Raising a lower bound with batches of operators: 6 electrons in 5 orbitals of the singlet [N]NC=O

The singlet CH₂N₂O (SMILES [N]NC=O, with its heavy atoms numbered from the left). Bond lengths in Å: N2–C 1.43; C–O 1.19. We keep 6 electrons in 5 atom-centred combinations of RHF/cc-pVDZ orbitals, and freeze the other 24. They are 1 = sp(N2→C), 2 = sp(C→N2), 3 = sp(O), 4 = p(C), 5 = p(O).

Let a_p and b_p remove an up and a down electron from orbital p, and E_pq = a_p†a_q + b_p†b_q. Then H = Σ h_pq E_pq + ½ Σ (pq|rs) (E_pq E_rs − δ_qr E_ps) is defined by these rounded integrals, with h_pq = h_qp and (pq|rs) = (qp|rs) = (rs|pq). Any others are set to zero. That can drop small repulsion integrals, apart from their mean field, which we add to h. With that and the rounding, this H is only a model of the active space. Energies are in millihartree.
h11 = −2398, h22 = −2516, h33 = −3394, h44 = −2352, h55 = −3059, h12 = −510, h13 = −7, h23 = 38, h45 = −133
(11|11) = 943, (11|22) = 532, (11|33) = 239, (11|44) = 403, (11|55) = 268, (22|22) = 783, (22|33) = 327, (22|44) = 607, (22|55) = 369, (33|33) = 887, (33|44) = 326, (33|55) = 740, (44|44) = 628, (44|55) = 379, (55|55) = 805
(12|12) = 18, (13|13) = 3, (14|14) = 2, (15|15) = 2, (23|23) = 7, (24|24) = 57, (25|25) = 2, (34|34) = 4, (35|35) = 108, (45|45) = 7
(11|12) = 24, (11|13) = −4, (11|23) = −6, (11|45) = −15, (22|12) = 32, (22|13) = −3, (22|23) = −6, (22|45) = −12, (33|12) = −16, (33|13) = 5, (33|23) = 5, (33|45) = −19, (44|12) = 5, (44|13) = −3, (44|45) = −4, (55|12) = −14, (55|13) = 3, (55|45) = −9
(13|23) = −4, (15|24) = 2, (24|25) = −4, (24|34) = −6, (24|35) = 5, (25|35) = −3, (34|35) = −12

E₀ is the lowest energy of this finite-basis H for N↑ = 3 up and N↓ = 3 down electrons. Write u_p = a_p†a_p and d_p = b_p†b_p for the occupations. ⟨H⟩ is linear in the moments, the expectation values of normal-ordered products, which make up the reduced density matrices (RDMs). As H is real, we can take the state to be real, so that a product and its adjoint have the same moment. We also average every state over exchanging up and down, so that ⟨d1⟩ = ⟨u1⟩ and so on. Minimizing ⟨H⟩ over all values of the moments that meet a chosen set of necessary conditions is a semidefinite program, and gives a lower bound (the variational 2-RDM method, or bootstrap).

The N-representability conditions that we impose are:
- Sum rules: ⟨(N↑ − 3)X⟩ = ⟨(N↓ − 3)X⟩ = 0, where X is 1, a_p†a_q or b_p†b_q.
- The square O†O has ⟨O†O⟩ ≥ 0 for every real combination O of the operators in a chosen basis, so that their moment matrix ⟨A†B⟩ is positive semidefinite. It has a block for each way of changing N↑ and N↓, up to exchanging them: a†a (with b†b and 1), a†b, aa, ba, a†a†, a†b†, a and a†. Complete blocks give the P (pair), Q (hole pair) and G (particle–hole) conditions.

For a cubic operator O, the three-body terms cancel in the anticommutator {O†, O} = O†O + OO†, which we take as its square. So ⟨{O†, O}⟩ ≥ 0 is one more condition on the same moments (Erdahl). Cubic operators in the basis get blocks of their own, with entries ⟨{A†, B}⟩. The blocks are a†aa (with b†ba) and b†aa, which if complete give the T2 condition, and aaa and baa, which give T1.

This H is small enough to diagonalize, so we do that first. To make a trial state, we take the main kets of the exact lowest state, and optimize and round their amplitudes. This trial state, which we don't normalize, gives an upper bound. In its kets, pq creates the singlet pair a_p†b_q† + a_q†b_p†, and pp creates a_p†b_p†.
ψ = 500|11 33 55⟩ + 490|12 33 55⟩ + 481|11 33 45⟩ + 461|12 33 45⟩ + 355|22 33 55⟩ + 309|22 33 45⟩ + 214|11 33 44⟩ + 191|12 33 44⟩ + 123|22 33 44⟩ − 21|11 44 55⟩ + 19|15 24 33⟩ − 18|11 23 55⟩ − 18|12 44 55⟩ + 17|13 22 55⟩ − 16|11 23 45⟩ + 14|13 22 45⟩ − 12|22 44 55⟩ − 11|33 44 55⟩ − 6|11 23 44⟩ + 5|13 22 44⟩ − 5|13 44 55⟩ − 4|11 22 33⟩ − 3|23 44 55⟩ − 2|11 22 45⟩ − 2|11 24 35⟩
Its energy is U ≈ −11736.449, and its correlation energy, counted from the determinant of its most occupied natural orbitals, is 40. The orbitals hold 1.17, 0.83, 2.00, 0.71 and 1.29 electrons. By the gap we mean U minus the lower bound, and by a gain or loss a rise or fall of the lower bound. We also use E₀ to judge our progress and decide when to stop.

We start with every linear and quadratic operator in the basis. The bound is then −11737.651.

For a large molecule, one solve for each operator is too slow, so here we add batches of up to 5. A candidate is an operator or small group that would give its block a negative eigenvalue at the minimizer, and its square is that of the lowest eigenvector. In each round we shortlist up to 80 candidates, by cheap estimates that use ψ. Choices are made before rounding, and ties or very near ties are broken arbitrarily. Gains, losses and computed bounds follow from the rounded gaps, so a very small gain or loss shows as zero. Moments, matrix entries, weights and other diagnostics are each rounded from unrounded values, so they can disagree in the last digits, or show as zero when small. Numbers are computed in floating point unless they are called proved. Proved bounds are rounded outwards, and the windows between them come from the printed numbers, as do percentages. By the minimizer we mean the optimal moments, taken near their analytic centre if they aren't unique.

If a square averages to −v at the minimizer, forcing it up to zero should raise the bound by about kv²/2, where k is its stiffness. A new operator often gains more than that, since it allows other squares too. One extra solve gives the stiffness of every square: 1/k = gᵀ(∇²Φ)⁻¹g, where g is the gradient of that average with respect to the independent moments, and Φ = −μ Σ log det is the interior-point solver's barrier, summed over the blocks and scalar inequalities, at the central path's point with μ = gap/200.

Candidates can overlap, if they push the minimizer the same way. With C_ij = g_iᵀ(∇²Φ)⁻¹g_j, the overlap of two is C_ij/√(C_ii C_jj), and a batch's joint estimate is the maximum of w·v − wᵀCw/2 over weights w ≥ 0. We fill batches in several ways: by violation per operator, by estimate per operator, by whatever adds most to the joint estimate per operator, and by estimate within each of the two most promising blocks, if that gives a full batch that is new. We then solve again for each batch and keep the best. The gains of single candidates and pairs are shown only for comparison, and the pairs are mostly those with the lowest and highest overlaps.

The dual solution is a certificate: it writes ⟨H⟩ as the bound plus nonnegative terms, such as weighted squares. A term's slack is its value in ψ, so the slacks add up to the gap and show where the bound, or ψ, falls short. In a tight certificate, an operator's square can therefore have a large weight only if the operator nearly annihilates ψ. A certificate's split into squares isn't unique, so squares that we quote in different places can come from different splits.

Round 1. The gap is 1.202.
The off-diagonal moments that lower the minimizer's energy most, relative to ψ, are ⟨a2†b4†b2a4⟩ = −0.012 (−0.007 in ψ; coefficient 114 in ⟨H⟩, counting every term with this moment), ⟨a2†b2†b4a4⟩ = −0.0035 (−0.0020 in ψ; coefficient 114 in ⟨H⟩) and ⟨a2†b2†b5a4⟩ = 0.006 (0.001 in ψ; coefficient −16 in ⟨H⟩).
The candidates in any of the batches:
add | lowest eigenvector of the enlarged matrix | eigenvalue −v | eigenvector's square in ψ | k | kv²/2 | gain
b1†a2a1, b2†a3a2, b5†a5a2 | b1†a2a1 + 0.04 b5†a5a2 − 0.03 b2†a3a2 | −0.00043 | 0.00023 | 3700000 | 0.34 | 0.265
b1†a2a1, b5†a4a1, b5†a5a1, b5†a5a2 | 0.7 b1†a2a1 − 0.5 b5†a4a1 + 0.4 b5†a5a2 − 0.09 b5†a5a1 | −0.0012 | 0.00057 | 410000 | 0.30 | 0.357
b1†a4a1, b5†a5a4 | b5†a5a4 + 0.04 b1†a4a1 | −0.00043 | 0.00021 | 2000000 | 0.18 | 0.182
b2†a5a2, b4†a5a4 | b4†a5a4 − 0.04 b2†a5a2 | −0.00048 | 0.00021 | 1600000 | 0.18 | 0.252
Some pairs of them:
one | other | overlap | gain from both
b1†a2a1, b2†a3a2, b5†a5a2 | b1†a4a1, b5†a5a4 | 0.76 | 0.265
b1†a2a1, b2†a3a2, b5†a5a2 | b2†a5a2, b4†a5a4 | 0.53 | 0.292
b1†a2a1, b5†a4a1, b5†a5a1, b5†a5a2 | b1†a4a1, b5†a5a4 | 0.63 | 0.359
b1†a2a1, b5†a4a1, b5†a5a1, b5†a5a2 | b2†a5a2, b4†a5a4 | 0.41 | 0.369
The batches:
filled by | candidates | sum of estimates | joint estimate | gain
most violated | b1†a2a1, b5†a4a1, b5†a5a1, b5†a5a2 | 0.30 | 0.32 | 0.357
highest estimates | b1†a2a1, b2†a3a2, b5†a5a2; b1†a4a1, b5†a5a4 | 0.52 | 0.35 | 0.265
best joint estimate | b1†a2a1, b2†a3a2, b5†a5a2; b2†a5a2, b4†a5a4 | 0.52 | 0.36 | 0.292
We keep b1†a2a1, b5†a4a1, b5†a5a1 and b5†a5a2. The new certificate has b5†a5a1 in the square of b1†a2a1 − 0.52 b5†a4a1 + 0.43 b5†a5a2 − 0.09 b5†a5a1, with weight 383, and its cross terms with b5†a5a1 supply −31 of the coefficient −56 of ⟨u5a1†a2⟩ in ⟨H⟩.

Round 2. The gap is 0.845.
Terms with most slack, taking at most one from each block: the square of b1†a2a1 − 0.52 b5†a4a1 + 0.43 b5†a5a2 − 0.09 b5†a5a1 with weight 383 has 0.22; the square of d1 + u1 + 0.41 u2 − 1.32 + … with weight 511 has 0.09.
The candidates in any of the batches:
add | eigenvector | −v | in ψ | k | kv²/2 | gain
b1†a3a1 | 0.9 b1†a2a1 − 0.3 b5†a4a1 + 0.3 b5†a5a2 + 0.04 b1†a3a1 + … | −0.00034 | 0.000090 | 5200000 | 0.30 | 0.194
b1†a3a2 | 0.9 b1†a2a1 − 0.3 b5†a4a1 + 0.3 b5†a5a2 + 0.05 b1†a3a2 + … | −0.00034 | 0.00010 | 5100000 | 0.29 | 0.196
b1†a5a4 | 0.7 b1†a5a4 − 0.4 b5†a4a1 + 0.4 b1†a2a1 + 0.4 b5†a5a2 + … | −0.00075 | 0.00043 | 460000 | 0.13 | 0.170
b2†a2a1, b4†a4a1 | 0.6 b2†a2a1 + 0.5 b1†a2a1 − 0.4 b4†a4a1 − 0.4 b5†a5a1 + … | −0.00041 | 0.00019 | 1400000 | 0.12 | 0.133
b2†a3a1 | 0.9 b1†a2a1 − 0.3 b5†a4a1 + 0.3 b5†a5a2 − 0.03 b2†a3a1 + … | −0.00034 | 0.00010 | 5000000 | 0.29 | 0.194
b2†a3a2 | 0.9 b1†a2a1 − 0.3 b5†a4a1 + 0.3 b5†a5a2 − 0.04 b2†a3a2 + … | −0.00033 | 0.000091 | 5200000 | 0.28 | 0.193
b4†a5a1 | 0.7 b5†a4a1 + 0.4 b4†a5a1 − 0.4 b1†a2a1 + 0.3 b5†a5a1 + … | −0.00037 | 0.00010 | 2300000 | 0.16 | 0.164
Some pairs of them:
one | other | overlap | gain from both
b1†a3a1 | b2†a3a1 | 0.99 | 0.195
b1†a3a2 | b1†a5a4 | −0.21 | 0.343
b1†a3a2 | b2†a3a2 | 0.98 | 0.196
b2†a3a1 | b4†a5a1 | −0.13 | 0.300
The batches:
filled by | candidates | sum of estimates | joint estimate | gain
most violated | b1†a5a4; b4†a5a1; b1†a3a2; b2†a3a1; b1†a3a1 | 1.17 | 0.67 | 0.412
highest estimates | b1†a3a1; b1†a3a2; b2†a3a2; b2†a3a1; b4†a5a1 | 1.32 | 0.52 | 0.305
best joint estimate | b1†a3a1; b1†a5a4; b4†a5a1; b2†a2a1, b4†a4a1 | 0.71 | 0.69 | 0.463
We keep b1†a3a1, b1†a5a4, b2†a2a1, b4†a4a1 and b4†a5a1. To see why b4†a4a1 and b5†a5a1 go together, note that b4†a4a1|11 33 45⟩ = −b5†a5a1|11 33 45⟩. So this ket of ψ is annihilated by b4†a4a1 + b5†a5a1. Its square averages to 0.0003 in ψ, against 0.29 for b4†a4a1 alone. The new certificate has b4†a4a1 in the square of b1†a5a4 + 0.85 b2†a2a1 − 0.81 b4†a4a1 − 0.48 b5†a5a1 + 0.42 b4†a5a1 + …, with weight 73, and its cross terms with b4†a4a1 supply −50 of the coefficient −60 of ⟨u1a4†a5⟩ in ⟨H⟩.

Round 3. The gap is 0.382.
The candidates in any of the batches:
add | eigenvector | −v | in ψ | k | kv²/2 | gain
b1†a4a1, b1†a5a2, b5†a2a1, b5†a3a1 | b5†a2a1 + 0.06 b1†a4a1 − 0.06 b1†a5a2 + 0.03 b5†a3a1 | −0.00017 | 0.000043 | 4200000 | 0.061 | 0.074
b1†a4a1, b5†a2a1, b5†a3a1 | b5†a2a1 + 0.03 b5†a3a1 + 0.015 b1†a4a1 | −0.00010 | 0.000050 | 5700000 | 0.029 | 0.032
b1†a3a2 | 0.5 b4†a4a1 − 0.4 b5†a4a1 − 0.4 b1†a5a4 + 0.3 b1†a3a2 + … | −0.000078 | 0.00014 | 2200000 | 0.007 | 0.010
b3†a2a1 | 0.6 b3†a2a1 − 0.4 b5†a4a1 + 0.4 b4†a4a1 + 0.3 b1†a2a1 + … | −0.00015 | 0.00013 | 320000 | 0.004 | 0.005
b4†a4a2 | 0.7 b5†a5a2 + 0.4 b4†a4a2 + 0.4 b1†a5a4 + 0.4 b1†a2a1 + … | −0.000074 | 0.000043 | 780000 | 0.002 | 0.004
b4†a5a2 | 0.5 b2†a2a1 − 0.5 b5†a4a1 − 0.4 b4†a5a1 + 0.3 b4†a5a2 + … | −0.00026 | 0.000072 | 590000 | 0.020 | 0.030
b5†a4a2 | 0.6 b5†a4a1 − 0.5 b2†a2a1 + 0.4 b5†a5a1 + 0.2 b5†a4a2 + … | −0.00025 | 0.000061 | 590000 | 0.018 | 0.027
Some pairs of them:
one | other | overlap | gain from both
b1†a4a1, b1†a5a2, b5†a2a1, b5†a3a1 | b5†a4a2 | −0.25 | 0.118
b1†a4a1, b5†a2a1, b5†a3a1 | b1†a3a2 | 0.15 | 0.038
b1†a3a2 | b3†a2a1 | 0.59 | 0.014
b4†a5a2 | b5†a4a2 | 0.95 | 0.031
The batches:
filled by | candidates | sum of estimates | joint estimate | gain
most violated | b4†a5a2; b5†a4a2; b3†a2a1; b1†a3a2; b4†a4a2 | 0.051 | 0.028 | 0.055
highest estimates | b4†a5a2; b5†a4a2; b1†a4a1, b5†a2a1, b5†a3a1 | 0.067 | 0.058 | 0.071
best joint estimate | b4†a5a2; b1†a4a1, b1†a5a2, b5†a2a1, b5†a3a1 | 0.081 | 0.093 | 0.115
We keep b1†a4a1, b1†a5a2, b4†a5a2, b5†a2a1 and b5†a3a1. The new certificate has b1†a4a1 in the square of b5†a2a1 + 0.05 b1†a4a1 − 0.05 b1†a5a2 + 0.03 b5†a3a1, with weight 893, and its cross terms with b1†a4a1 supply −4.4 of the coefficient −8 of ⟨a1†a4†a5a2⟩ in ⟨H⟩.

Round 4. The gap is 0.267.
Slack in each block or other part of the certificate, leaving out any that rounds to zero: a†a 0.073, a†b 0.032, ba 0.017, a†a† 0.027, a†b† 0.064, b†aa 0.054.
Terms with most slack: the square of u1 + d1 − 0.5 a1†a2 − 0.93 + … with weight 381 has 0.038; the square of b5†a2a1 + 0.05 b1†a4a1 − 0.05 b1†a5a2 + 0.03 b5†a3a1 with weight 893 has 0.028; the square of a3†b3† − 0.05 a4†b5† − 0.05 a5†b4† − 0.04 a4†b4† + … with weight 1153 has 0.025.
The candidates in any of the batches:
add | eigenvector | −v | in ψ | k | kv²/2 | gain
b1†a5a1, b3†a5a1, b4†a2a1, b4†a3a2 | b4†a2a1 − 0.2 b5†a2a1 − 0.03 b1†a5a2 + 0.03 b4†a3a2 + … | −0.00019 | 0.000045 | 3600000 | 0.065 | 0.070
b3†a4a1 | b5†a2a1 + 0.05 b1†a4a1 − 0.05 b1†a5a2 − 0.008 b3†a4a1 + … | −0.000017 | 0.000029 | 78000000 | 0.011 | 0.012
b3†a5a4 | 0.7 b1†a2a1 − 0.5 b2†a2a1 + 0.3 b4†a4a1 − 0.3 b3†a5a4 + … | −0.000040 | 0.000024 | 4900000 | 0.004 | 0.013
b4†a2a1 | b4†a2a1 − 0.3 b5†a2a1 − 0.05 b5†a3a1 + … | −0.000080 | 0.00010 | 3000000 | 0.010 | 0.010
b4†a4a3 | 0.7 b2†a2a1 − 0.5 b4†a4a1 − 0.3 b1†a2a1 + 0.012 b4†a4a3 + … | −0.000038 | 0.000011 | 22000000 | 0.016 | 0.010
b4†a5a3 | 0.7 b2†a2a1 − 0.5 b4†a4a1 − 0.3 b1†a2a1 + 0.011 b4†a5a3 + … | −0.000038 | 0.000011 | 22000000 | 0.016 | 0.010
b5†a4a3 | 0.7 b2†a2a1 − 0.5 b4†a4a1 − 0.3 b1†a2a1 − 0.03 b5†a4a3 + … | −0.000039 | 0.000011 | 22000000 | 0.017 | 0.010
Some pairs of them:
one | other | overlap | gain from both
b3†a4a1 | b4†a2a1 | −0.36 | 0.033
b3†a5a4 | b5†a4a3 | 0.23 | 0.021
b4†a4a3 | b4†a5a3 | 0.99 | 0.014
b4†a4a3 | b5†a4a3 | 0.98 | 0.012
The batches:
filled by | candidates | sum of estimates | joint estimate | gain
most violated | b4†a2a1; b3†a5a4; b5†a4a3; b4†a4a3; b4†a5a3 | 0.063 | 0.027 | 0.035
highest estimates | b1†a5a1, b3†a5a1, b4†a2a1, b4†a3a2; b5†a4a3 | 0.082 | 0.080 | 0.084
best joint estimate | b1†a5a1, b3†a5a1, b4†a2a1, b4†a3a2; b3†a4a1 | 0.076 | 0.081 | 0.089
We keep b1†a5a1, b3†a4a1, b3†a5a1, b4†a2a1 and b4†a3a2.

Round 5. The gap is 0.178.
Slack by part: a†a 0.038, a†b 0.026, ba 0.008, a†a† 0.007, a†b† 0.049, b†aa 0.050.
Terms with most slack: the square of b5†a2a1 + 0.8 b4†a2a1 − 0.06 b1†a5a2 + 0.05 b1†a4a1 + … with weight 481 has 0.020; the square of a3†b3† + 0.04 a5†b5† − 0.03 a2†b3† − 0.03 a3†b2† + … with weight 1487 has 0.020; the square of d1 + u1 − 0.92 b1†b2 − 0.92 a1†a2 + … with weight 191 has 0.013.
The candidates in any of the batches:
add | eigenvector | −v | in ψ | k | kv²/2 | gain
b1†a4a2 | 0.8 b4†a2a1 + 0.6 b5†a2a1 − 0.04 b1†a5a2 − 0.03 b1†a4a2 + … | −0.000020 | 0.000014 | 100000000 | 0.020 | 0.013
b3†a2a1 | 0.6 b2†a2a1 + 0.6 b3†a2a1 − 0.4 b1†a2a1 + 0.1 b4†a5a2 + … | −0.00015 | 0.000084 | 490000 | 0.006 | 0.009
b3†a4a2, b3†a5a2 | 0.6 b3†a5a1 + 0.5 b3†a5a2 + 0.5 b3†a4a1 + 0.4 b3†a4a2 + … | −0.00019 | 0.00023 | 250000 | 0.005 | 0.007
b4†a3a1, b5†a3a2 | 0.6 b5†a3a2 − 0.5 b5†a3a1 + 0.4 b4†a3a2 − 0.4 b4†a3a1 + … | −0.00028 | 0.00017 | 230000 | 0.009 | 0.015
b4†a4a3 | 0.6 b2†a2a1 − 0.5 b4†a4a1 − 0.4 b1†a2a1 + 0.012 b4†a4a3 + … | −0.000038 | 0.000010 | 33000000 | 0.024 | 0.014
b4†a5a3 | 0.6 b2†a2a1 − 0.5 b4†a4a1 − 0.4 b1†a2a1 + 0.011 b4†a5a3 + … | −0.000038 | 0.000010 | 31000000 | 0.022 | 0.014
b5†a4a2 | 0.6 b1†a2a1 + 0.5 b2†a2a1 − 0.4 b5†a4a2 − 0.3 b4†a4a1 + … | −0.000044 | 0.000014 | 3500000 | 0.003 | 0.010
b5†a4a3 | 0.6 b2†a2a1 − 0.5 b4†a4a1 − 0.4 b1†a2a1 − 0.03 b5†a4a3 + … | −0.000038 | 0.000010 | 34000000 | 0.025 | 0.014
b5†a5a3 | 0.6 b2†a2a1 − 0.5 b4†a4a1 − 0.4 b1†a2a1 − 0.012 b5†a5a3 + … | −0.000038 | 0.000010 | 33000000 | 0.024 | 0.014
Some pairs of them:
one | other | overlap | gain from both
b4†a3a1, b5†a3a2 | b5†a4a3 | −0.04 | 0.030
b4†a4a3 | b5†a5a3 | 0.99 | 0.016
b4†a5a3 | b5†a5a3 | 0.99 | 0.014
b5†a4a2 | b5†a4a3 | −0.07 | 0.019
The batches:
filled by | candidates | sum of estimates | joint estimate | gain
most violated | b3†a2a1; b4†a3a1, b5†a3a2; b3†a4a2, b3†a5a2 | 0.020 | 0.012 | 0.023
highest estimates | b5†a4a3; b4†a4a3; b5†a5a3; b4†a5a3; b1†a4a2 | 0.115 | 0.047 | 0.033
best joint estimate | b5†a4a3; b1†a4a2; b5†a4a2; b4†a3a1, b5†a3a2 | 0.057 | 0.063 | 0.049
We keep b1†a4a2, b4†a3a1, b5†a3a2, b5†a4a2 and b5†a4a3. Note that b4†a3a2|12 33 55⟩ = b4†a3a1|11 33 55⟩. These kets have amplitudes 490 and 500 in ψ, so they cancel in b4†a3a2 − 0.98 b4†a3a1. Its square averages to 0.014 in ψ, against 0.27 for b4†a3a2 alone. The new certificate has b4†a3a1 in the square of b5†a3a2 − 0.84 b5†a3a1 + 0.73 b4†a3a2 − 0.66 b4†a3a1 + …, with weight 16, and its cross terms with b4†a3a1 supply −18 of the coefficient −76 of ⟨d3a4†a5⟩ in ⟨H⟩.

Round 6. The gap is 0.129.
Slack by part: a†a 0.026, a†b 0.016, ba 0.007, a†a† 0.004, a†b† 0.044, b†aa 0.032.
Terms with most slack: the square of a3†b3† + 0.06 a5†b5† + … with weight 1500 has 0.020; the square of a5†b4 − 0.5 a5†b5 − 0.42 a4†b5 + 0.38 a4†b4 + … with weight 418 has 0.014.
The candidates in any of the batches:
add | eigenvector | −v | in ψ | k | kv²/2 | gain
b2†a3a1 | 0.7 b1†a2a1 + 0.4 b2†a2a1 + 0.3 b1†a3a1 + 0.3 b2†a3a1 + … | −0.000069 | 0.000036 | 1200000 | 0.003 | 0.008
b2†a4a1 | 0.7 b4†a2a1 − 0.5 b2†a4a1 − 0.4 b1†a4a2 − 0.2 b1†a4a1 + … | −0.000087 | 0.000027 | 880000 | 0.003 | 0.003
b2†a5a1 | 0.7 b5†a2a1 + 0.4 b4†a2a1 + 0.3 b2†a5a1 + 0.3 b1†a5a2 + … | −0.000043 | 0.000037 | 3700000 | 0.003 | 0.005
b2†a3a2 | 0.6 b1†a2a1 + 0.4 b2†a2a1 + 0.3 b1†a3a1 + 0.3 b2†a3a2 + … | −0.000053 | 0.000051 | 1100000 | 0.002 | 0.003
b2†a5a4 | 0.6 b4†a5a2 + 0.5 b5†a4a2 + 0.4 b5†a5a2 − 0.4 b2†a5a4 + … | −0.000055 | 0.000031 | 1800000 | 0.003 | 0.004
b3†a2a1 | 0.6 b2†a2a1 + 0.5 b3†a2a1 − 0.4 b1†a2a1 − 0.2 b4†a5a1 + … | −0.00010 | 0.000059 | 740000 | 0.004 | 0.006
b3†a3a1 | 0.7 b3†a3a1 + 0.4 b5†a4a1 + 0.3 b5†a5a1 − 0.3 b1†a2a1 + … | −0.000018 | 0.000011 | 15000000 | 0.002 | 0.005
b4†a5a3 | 0.5 b4†a5a2 + 0.4 b5†a4a2 + 0.4 b5†a4a1 − 0.1 b4†a5a3 + … | −0.000031 | 0.000026 | 6400000 | 0.003 | 0.006
Some pairs of them:
one | other | overlap | gain from both
b2†a3a1 | b2†a3a2 | 0.78 | 0.009
b2†a3a1 | b3†a2a1 | 0.57 | 0.011
b2†a3a1 | b3†a3a1 | −0.18 | 0.014
b3†a2a1 | b3†a3a1 | 0.02 | 0.013
The batches:
filled by | candidates | sum of estimates | joint estimate | gain
most violated | b3†a2a1; b2†a4a1; b2†a3a1; b2†a5a4; b2†a3a2 | 0.015 | 0.009 | 0.021
highest estimates | b3†a2a1; b2†a5a1; b2†a4a1; b4†a5a3; b2†a3a1 | 0.016 | 0.011 | 0.028
best joint estimate | b3†a2a1; b2†a5a4; b3†a3a1; b2†a5a1; b2†a3a1 | 0.015 | 0.012 | 0.027
We keep b2†a3a1, b2†a4a1, b2†a5a1, b3†a2a1 and b4†a5a3.

Round 7. The gap is 0.101.
The candidates in any of the batches:
add | eigenvector | −v | in ψ | k | kv²/2 | gain
b1†a3a2 | 0.6 b2†a2a1 + 0.5 b1†a2a1 − 0.3 b1†a3a2 + 0.3 b5†a4a3 + … | −0.000036 | 0.000011 | 2900000 | 0.002 | 0.005
b1†a5a3 | 0.6 b1†a5a2 + 0.6 b2†a5a1 − 0.3 b5†a3a2 + 0.022 b1†a5a3 + … | −0.000038 | 0.000037 | 4900000 | 0.004 | 0.006
b2†a4a2, b2†a4a3 | 0.5 b2†a4a2 − 0.5 b2†a4a1 − 0.4 b1†a4a2 + 0.4 b1†a4a1 + … | −0.000074 | 0.000017 | 2500000 | 0.007 | 0.014
b2†a5a2 | 0.5 b1†a5a1 + 0.5 b1†a5a2 + 0.5 b2†a5a1 + 0.4 b2†a5a2 + … | −0.000060 | 0.0000042 | 2100000 | 0.004 | 0.005
b3†a5a4 | 0.6 b3†a5a4 + 0.4 b4†a5a2 + 0.4 b5†a4a2 + 0.3 b5†a4a1 + … | −0.00011 | 0.000020 | 310000 | 0.002 | 0.007
b4†a4a3 | 0.5 b5†a4a3 − 0.4 b4†a5a2 − 0.4 b3†a2a1 + 0.3 b4†a4a3 + … | −0.000037 | 0.000017 | 3700000 | 0.003 | 0.003
b4†a5a4 | 0.8 b4†a5a4 + 0.4 b2†a4a1 + 0.3 b1†a4a2 − 0.3 b1†a5a2 + … | −0.000043 | 0.000012 | 3100000 | 0.003 | 0.007
b5†a5a4 | 0.8 b5†a5a4 − 0.4 b2†a4a1 − 0.3 b1†a4a2 + 0.2 b2†a5a1 + … | −0.000047 | 0.0000093 | 3900000 | 0.004 | 0.008
Some pairs of them:
one | other | overlap | gain from both
b1†a3a2 | b4†a4a3 | −0.15 | 0.009
b2†a4a2, b2†a4a3 | b2†a5a2 | 0.86 | 0.015
b3†a5a4 | b5†a5a4 | 0.21 | 0.012
b4†a5a4 | b5†a5a4 | 0.87 | 0.012
The batches:
filled by | candidates | sum of estimates | joint estimate | gain
most violated | b3†a5a4; b2†a5a2; b5†a5a4; b4†a5a4; b1†a5a3 | 0.017 | 0.008 | 0.032
highest estimates | b5†a5a4; b2†a5a2; b1†a5a3; b2†a4a2, b2†a4a3 | 0.019 | 0.008 | 0.032
best joint estimate | b5†a5a4; b4†a4a3; b1†a3a2; b2†a4a2, b2†a4a3 | 0.016 | 0.013 | 0.029
We keep b1†a5a3, b2†a5a2, b3†a5a4, b4†a5a4 and b5†a5a4.

With 34 operators added, the bound is −11736.518 and the gap is 0.069. We stop here, because little is left to gain in this way.

To judge what completing one block would gain, we can add up kv²/2 over the negative eigenvectors that it would have at the last minimizer:
block | lowest eigenvalue | Σ kv²/2 | gain
a†aa | −0.00015 | 0.078 | 0.046
b†aa | −0.00010 | 0.012 | 0.026
aaa | 0 | 0 | 0.000
baa | −0.000039 | 0.011 | 0.017
Completing every cubic block would leave a gap of 0.023.

The sum-of-squares certificate for the conditions that we chose, rounded to rational numbers and verified in exact arithmetic, proves E₀ ≥ −11736.518. These are some of its main squares:
weight | operator | slack
438 | b5†a2a1 − 0.59 b4†a5a4 − 0.19 b1†a5a1 − 0.17 b2†a5a2 + … | 0.003
396 | b1†a5a2 + 0.87 b2†a5a1 − 0.38 b1†a4a2 − 0.36 b2†a4a1 + … | 0.002
198 | b2†a5a2 + 0.94 b1†a5a1 − 0.56 b5†a5a4 + 0.42 b1†a4a2 + … | 0.004
185 | b5†a4a1 + 0.73 b4†a5a1 + 0.57 b5†a5a1 − 0.48 b4†a5a2 + … | 0.002
71 | b1†a2a1 − 0.75 b4†a4a1 − 0.72 b5†a5a1 − 0.59 b4†a5a2 + … | 0.001
20 | b4†a4a1 + 0.94 b5†a5a1 − 0.85 b3†a5a4 − 0.59 b1†a3a1 + … | 0.001
Note that b1†a5a2|22 33 55⟩ = −b2†a5a1|11 33 55⟩. These kets have amplitudes 355 and 500 in ψ, so they cancel in b1†a5a2 + 0.71 b2†a5a1. Its square averages to 0.035 in ψ, against 0.20 for b1†a5a2 alone.
Note that b2†a5a2|12 33 55⟩ = −b1†a5a1|12 33 55⟩. So this ket of ψ is annihilated by b2†a5a2 + b1†a5a1. Its square averages to 0.0009 in ψ, against 0.27 for b2†a5a2 alone.

With the trial state, we have proved −11736.518 ≤ E₀ ≤ −11736.448, a window of 0.070, or 0.18% of ψ's correlation energy. Our earlier diagonalization gave E₀ ≈ −11736.469, so the lower bound is off by 0.049 and the upper by 0.021.